Local energies for a lattice exciton on a triangle with a tail

The bonds ⟨ij⟩ are 1–2, 1–3, 2–3, 3–4. An electron hops with amplitude −t and a hole with −t′. They have energy U on the same site and V on bonded sites. Enclose the lowest eigenvalue E₀ for
  (a) t = 3 on 1–2, 3–4 and 2 elsewhere; t′ = 2 on 1–2, 4 on 3–4 and 3 elsewhere; U = −3; V = 0
  (b) t = 3; t′ = 3; U = −2; V = −1

Bounds are rounded outwards (lower ones down, upper ones up). Percentages come from the rounded numbers as printed.

(a) Let ψ depend on the particles' sites, in the order named. No off-diagonal element is positive, so by Perron–Frobenius some ground state is nonnegative and has every symmetry. Up to the site permutation (1 2), the amplitudes (with their weights) are ψ₁ on [1,1] (2), ψ₂ on [1,2] (2), ψ₃ on [1,3] (2), ψ₄ on [1,4] (2), ψ₅ on [3,1] (2), ψ₆ on [3,3] (1), ψ₇ on [3,4] (1), ψ₈ on [4,1] (2), ψ₉ on [4,3] (1), ψ₁₀ on [4,4] (1). The weight w counts the configurations that share an amplitude. H is symmetric for the squared norm Σ wψ², and ⟨H⟩ = Σ wψ(Hψ)/Σ wψ². On the amplitudes, H acts as
  (Hψ)₁ = −3ψ₁ − 5ψ₂ − 3ψ₃ − 2ψ₅
  (Hψ)₂ = −5ψ₁ − 3ψ₃ − 2ψ₅
  (Hψ)₃ = −3ψ₁ − 3ψ₂ − 3ψ₃ − 4ψ₄ − 2ψ₆
  (Hψ)₄ = −4ψ₃ − 3ψ₄ − 2ψ₇
  (Hψ)₅ = −2ψ₁ − 2ψ₂ − 2ψ₅ − 3ψ₆ − 3ψ₈
  (Hψ)₆ = −4ψ₃ − 6ψ₅ − 3ψ₆ − 4ψ₇ − 3ψ₉
  (Hψ)₇ = −4ψ₄ − 4ψ₆ − 3ψ₁₀
  (Hψ)₈ = −3ψ₅ − 2ψ₈ − 3ψ₉
  (Hψ)₉ = −3ψ₆ − 6ψ₈ − 4ψ₁₀
  (Hψ)₁₀ = −3ψ₇ − 4ψ₉ − 3ψ₁₀
The row sums are −13, −10, −15, −9, −12, −20, −11, −8, −13, −10, so E₀ ≥ −20 (Gershgorin).

For any positive ψ, the lowest level is a weighted average of the entry-by-entry ratios Hψ/ψ, as the overlap of ψ with that nonnegative ground state shows. So the least ratio is a lower bound (Barta), while ⟨H⟩ is an upper bound. ψ = (3, 3, 4, 2, 3, 5, 3, 2, 3, 2) gives Hψ = (−42, −33, −48, −28, −39, −70, −34, −22, −35, −27), with ratios of about −14, −11, −12, −14, −13, −14, −11.33, −11, −11.67, −13.5. The least gives E₀ ≥ −14, and ⟨H⟩ = (−252 − 198 − 384 − 112 − 234 − 350 − 102 − 88 − 105 − 54)/(18 + 18 + 32 + 8 + 18 + 25 + 9 + 8 + 9 + 4) = −1879/149 ≤ −12.6107.

ψ = (11, 9, 13, 8, 11, 19, 10, 6, 10, 7) gives Hψ = (−139, −116, −169, −96, −137, −245, −129, −75, −121, −91), with ratios of about −12.64, −12.89, −13, −12, −12.45, −12.89, −12.9, −12.5, −12.1, −13. The least gives E₀ ≥ −13, and ⟨H⟩ = (−3058 − 2088 − 4394 − 1536 − 3014 − 4655 − 1290 − 900 − 1210 − 637)/(242 + 162 + 338 + 128 + 242 + 361 + 100 + 72 + 100 + 49) = −3797/299 ≤ −12.6989.

Hence −13 ≤ E₀ ≤ −12.6989, a gap of 3.1% of the trial energy's depth below the best unsymmetrized configuration (at −3). Numerically (uncertified) E₀ ≈ −12.7072, so the lower bound has 97% of the slack.

(b) Now
  (Hψ)₁ = −2ψ₁ − 6ψ₂ − 3ψ₃ − 3ψ₅
  (Hψ)₂ = −6ψ₁ − ψ₂ − 3ψ₃ − 3ψ₅
  (Hψ)₃ = −3ψ₁ − 3ψ₂ − 4ψ₃ − 3ψ₄ − 3ψ₆
  (Hψ)₄ = −3ψ₃ − 3ψ₄ − 3ψ₇
  (Hψ)₅ = −3ψ₁ − 3ψ₂ − 4ψ₅ − 3ψ₆ − 3ψ₈
  (Hψ)₆ = −6ψ₃ − 6ψ₅ − 2ψ₆ − 3ψ₇ − 3ψ₉
  (Hψ)₇ = −6ψ₄ − 3ψ₆ − ψ₇ − 3ψ₁₀
  (Hψ)₈ = −3ψ₅ − 3ψ₈ − 3ψ₉
  (Hψ)₉ = −3ψ₆ − 6ψ₈ − ψ₉ − 3ψ₁₀
  (Hψ)₁₀ = −3ψ₇ − 3ψ₉ − 2ψ₁₀
The row sums are −14, −13, −16, −9, −16, −20, −13, −9, −13, −8, so E₀ ≥ −20.

ψ = (5, 5, 5, 2, 5, 6, 3, 2, 3, 2) gives Hψ = (−70, −65, −74, −30, −74, −90, −39, −30, −39, −22), with ratios −14, −13, −14.8, −15, −14.8, −15, −13, −15, −13, −11. The least gives E₀ ≥ −15, and ⟨H⟩ = (−700 − 650 − 740 − 120 − 740 − 540 − 117 − 120 − 117 − 44)/(50 + 50 + 50 + 8 + 50 + 36 + 9 + 8 + 9 + 4) = −1944/137 ≤ −14.1897.

ψ = (13, 12, 14, 6, 14, 18, 8, 6, 8, 4) gives Hψ = (−182, −174, −203, −84, −203, −252, −110, −84, −110, −56), with ratios −14, −14.5, −14.5, −14, −14.5, −14, −13.75, −14, −13.75, −14. The least gives E₀ ≥ −29/2 = −14.5, and ⟨H⟩ = (−4732 − 4176 − 5684 − 1008 − 5684 − 4536 − 880 − 1008 − 880 − 224)/(338 + 288 + 392 + 72 + 392 + 324 + 64 + 72 + 64 + 16) = −4802/337 ≤ −14.2492.

Hence −14.5 ≤ E₀ ≤ −14.2492, a gap of 2.0% of the trial energy's depth below the best unsymmetrized configuration (at −2). Numerically E₀ ≈ −14.2561, so the lower bound has 97% of the slack.